Choosing moments to bound the energy of a heptagonal bipyramid in the extended Hubbard model

The nine sites have one orbital each, and the 21 bonds are 1–2–…–8, 1–7, 1–8, 1–9, 2–8, 2–9, 3–8, 3–9, 4–8, 4–9, 5–8, 5–9, 6–8, 6–9 and 7–9. The Hamiltonian is H = −t Σ hᵢⱼ + U Σ nᵢ↑nᵢ↓ + V Σ (nᵢ − 1)(nⱼ − 1), where hᵢⱼ = Σσ (c†ᵢσ cⱼσ + h.c.) hops along a bond. Here t = −1, U = 4 and V = 1.5 on the bonds, so energies are in units of |t|.

E₀ is the lowest energy of this finite lattice model with 11 electrons. Which of 10 families of constraints raise a lower bound on it most?

Bounds are rounded outwards (lower ones down, upper ones up), and in the table of candidates, shares between 1.5% and 2% are rounded down. Unless stated otherwise, gaps and percentages come from the printed numbers.

The one-electron levels are −2.873, −1.802 (twice), −0.445 (twice), 0, 1.247 (twice) and 4.873, so 11 free electrons leave an open shell, with one in the orbital at 0, at a total of −14.73. With the interaction, the best determinant found gives E₀ ≤ −3.023, and a Lanczos vector of spin 1/2 over 10,584 determinants gives E₀ ≤ −3.713. Their difference, 0.690, serves as the correlation energy.

A ground state chosen with total Sᶻ = ½ makes the matrix ⟨A†B⟩ positive semidefinite for A, B in any list of operators, and has ⟨A†(Σnᵢ − 11)⟩ = ⟨A†(Sᶻ − ½)⟩ = 0, so the least ⟨H⟩ under these conditions is a lower bound. The first list has 1, cᵢσ, nᵢ, nᵢ↑nᵢ↓, cᵢ↑cᵢ↓, the spins Sᵢ and their adjoints. Averaging over the 28 permutations of the sites that preserve H leaves 59 unknown moments, and the bound is −7.841. No state has the optimal moments found. They make site 1 empty, single and double with probabilities p₀ = 0.000, p₁ = 0.738 and p₂ = 0.262, for which Cauchy–Schwarz limits √(⟨h₁₂⟩² + ⟨h₁₇⟩² + ⟨h₁₈⟩² + ⟨h₁₉⟩²) to √(8p₁)(√p₀ + √p₂) = 1.24, yet they have √(1.046² + 1.046² + 0.527² + 0.527²) = 1.66.

At site 1 the equations of motion are
  [c₁↑, H] = c₂↑ + c₇↑ + c₈↑ + c₉↑ + 4n₁↓c₁↑ + φc₁↑,
  [n₁↓c₁↑, H] = 4n₁↓c₁↑ + φn₁↓c₁↑ + (n₁↓c₂↑ − S⁻₁c₂↓ + c†₂↓c₁↑c₁↓) + (n₁↓c₇↑ − S⁻₁c₇↓ + c†₇↓c₁↑c₁↓) + (n₁↓c₈↑ − S⁻₁c₈↓ + c†₈↓c₁↑c₁↓) + (n₁↓c₉↑ − S⁻₁c₉↓ + c†₉↓c₁↑c₁↓),
where φ = 1.5(n₂ − 1) + 1.5(n₇ − 1) + 1.5(n₈ − 1) + 1.5(n₉ − 1) is the potential of the other sites.
They suggest some of these 10 candidates, each taken together with adjoints, spin-rotated images and i ↔ j:
- Hubbard operators: nᵢ↓cᵢ↑ on the 9 sites
- bond hops: c†ᵢσ cⱼσ′ on the 21 bonds
- bond pairs: cᵢσ cⱼσ′ on the 21 bonds
- spin-dressed electrons: Sᶻᵢcⱼ↑ + S⁻ᵢcⱼ↓ on the 21 bonds
- charge-dressed electrons: nᵢcⱼ↑ on the 21 bonds
- pair-dressed holes: c†ⱼ↓cᵢ↑cᵢ↓ on the 21 bonds
- assisted hops: Σσ (nᵢ,−σ − ½)c†ᵢσ cⱼσ on the 21 bonds
- spin-dressed Hubbard operators: Sᶻᵢ(nⱼ↓ − ½)cⱼ↑ + S⁻ᵢ(nⱼ↑ − ½)cⱼ↓ on the 21 bonds
- distant charge dressings: nᵢcₖ↑ on the 15 pairs i, k two bonds apart
- two-site density matrices: ρ ⪰ 0 on the 21 bonds

Each round tries every candidate left. The table gives the share of the remaining gap that it closes, and the best is kept. A row ends when its family is kept. We stop after six rounds. Figures for sets whose bounds aren't printed use unrounded values.

candidate | round 1 | round 2 | round 3 | round 4 | round 5 | round 6
Hubbard operators | 22% | 1.7% | 4% | 7% | 28% | 38%
bond hops | 61%
bond pairs | 17% | 24%
spin-dressed electrons | <0.1% | 6% | 15%
charge-dressed electrons | 31% | 12% | 3% | 15%
pair-dressed holes | 11% | 1% | 4% | 6% | 17% | 11%
assisted hops | 12% | 12% | 9% | 5% | 6% | 16%
spin-dressed Hubbard operators | 1% | 0% | 0% | 0% | 1.5% | 1.9%
distant charge dressings | 33% | 11% | 6% | 9% | 30%
two-site density matrices | 5% | 1% | 0.3% | 0.1% | 0.2% | 0.3%

round | added | moments | largest block | seconds for the kept set | E₀ ≥ | gap/correlation energy
1 | bond hops | 216 | 44 | 0.3 | −5.329 | 234%
2 | bond pairs | 245 | 44 | 0.4 | −4.940 | 178%
3 | spin-dressed electrons | 339 | 44 | 0.7 | −4.757 | 151%
4 | charge-dressed electrons | 514 | 44 | 1.4 | −4.599 | 128%
5 | distant charge dressings | 699 | 50 | 2.8 | −4.334 | 90%
6 | Hubbard operators | 717 | 50 | 3.0 | −4.095 | 55%

The distant charge dressings work together with the charge-dressed electrons: they raise the bound by 0.089 in round 4, but by 0.265 in round 5. Once the bond hops are in, the gain from distant charge dressings falls from 1.346 to 0.173. Leaving one family out of the final set multiplies its gap by 1.09 (bond hops), 1.01 (bond pairs), 1.28 (spin-dressed electrons), 1.57 (charge-dressed electrons), 1.68 (distant charge dressings) and 1.63 (Hubbard operators).

Here are some uncertified moments of the optima found, beside the symmetry-averaged trial state's. Some spin correlations are left out.

moment | round 1 | round 2 | round 6 | trial state
⟨n₁⟩ | 1.356 | 1.344 | 1.395 | 1.427
⟨n₈⟩ | 0.755 | 0.797 | 0.619 | 0.507
⟨n₁↑n₁↓⟩ | 0.381 | 0.375 | 0.435 | 0.471
⟨n₈↑n₈↓⟩ | 0.137 | 0.088 | 0.069 | 0.034
⟨h₁₂⟩ | −0.828 | −0.839 | −0.798 | −0.784
⟨h₁₈⟩ | −0.533 | −0.533 | −0.510 | −0.513
⟨S₁·S₂⟩ | – | – | −0.081 | −0.071
⟨S₁·S₈⟩ | – | – | −0.034 | −0.028

The mean occupations per one-electron orbital, each rounded on its own, are:

level | round 1 | round 2 | round 6 | trial state
−2.873 | 1.982 | 1.977 | 1.909 | 1.905
−1.802 | 1.961 | 1.955 | 1.980 | 1.985
−0.445 | 1.883 | 1.888 | 1.894 | 1.941
0.000 | 0.438 | 0.537 | 0.230 | 0.035
1.247 | 0.438 | 0.389 | 0.531 | 0.578
4.873 | 0.018 | 0.023 | 0.051 | 0.052

With the multipliers checked in interval arithmetic, the families kept give −4.095 ≤ E₀ ≤ −3.713. For other values of V, here is the bracket with the first list and Hubbard operators, and the share of it that one more family closes.

V | 0 | 0.5 | 1 | 2 | 4
E₀ ≤ | −3.080 | −3.167 | −3.355 | −5.431 | −16.340
E₀ ≥ | −4.029 | −4.753 | −5.654 | −9.307 | −22.992
bond hops | 0% | 28% | 44% | 58% | 43%
bond pairs | 0% | 0% | 0% | 7% | 39%
spin-dressed electrons | 60% | 24% | 8% | 0.5% | 5%
charge-dressed electrons | 16% | 52% | 65% | 68% | 78%
pair-dressed holes | 3% | 2% | 1% | 0.2% | 2%
assisted hops | 0% | 8% | 9% | 8% | 4%
spin-dressed Hubbard operators | 6% | 3% | 1% | <0.1% | 1%
distant charge dressings | 26% | 61% | 71% | 72% | 45%
two-site density matrices | 0% | 17% | 15% | 1% | 32%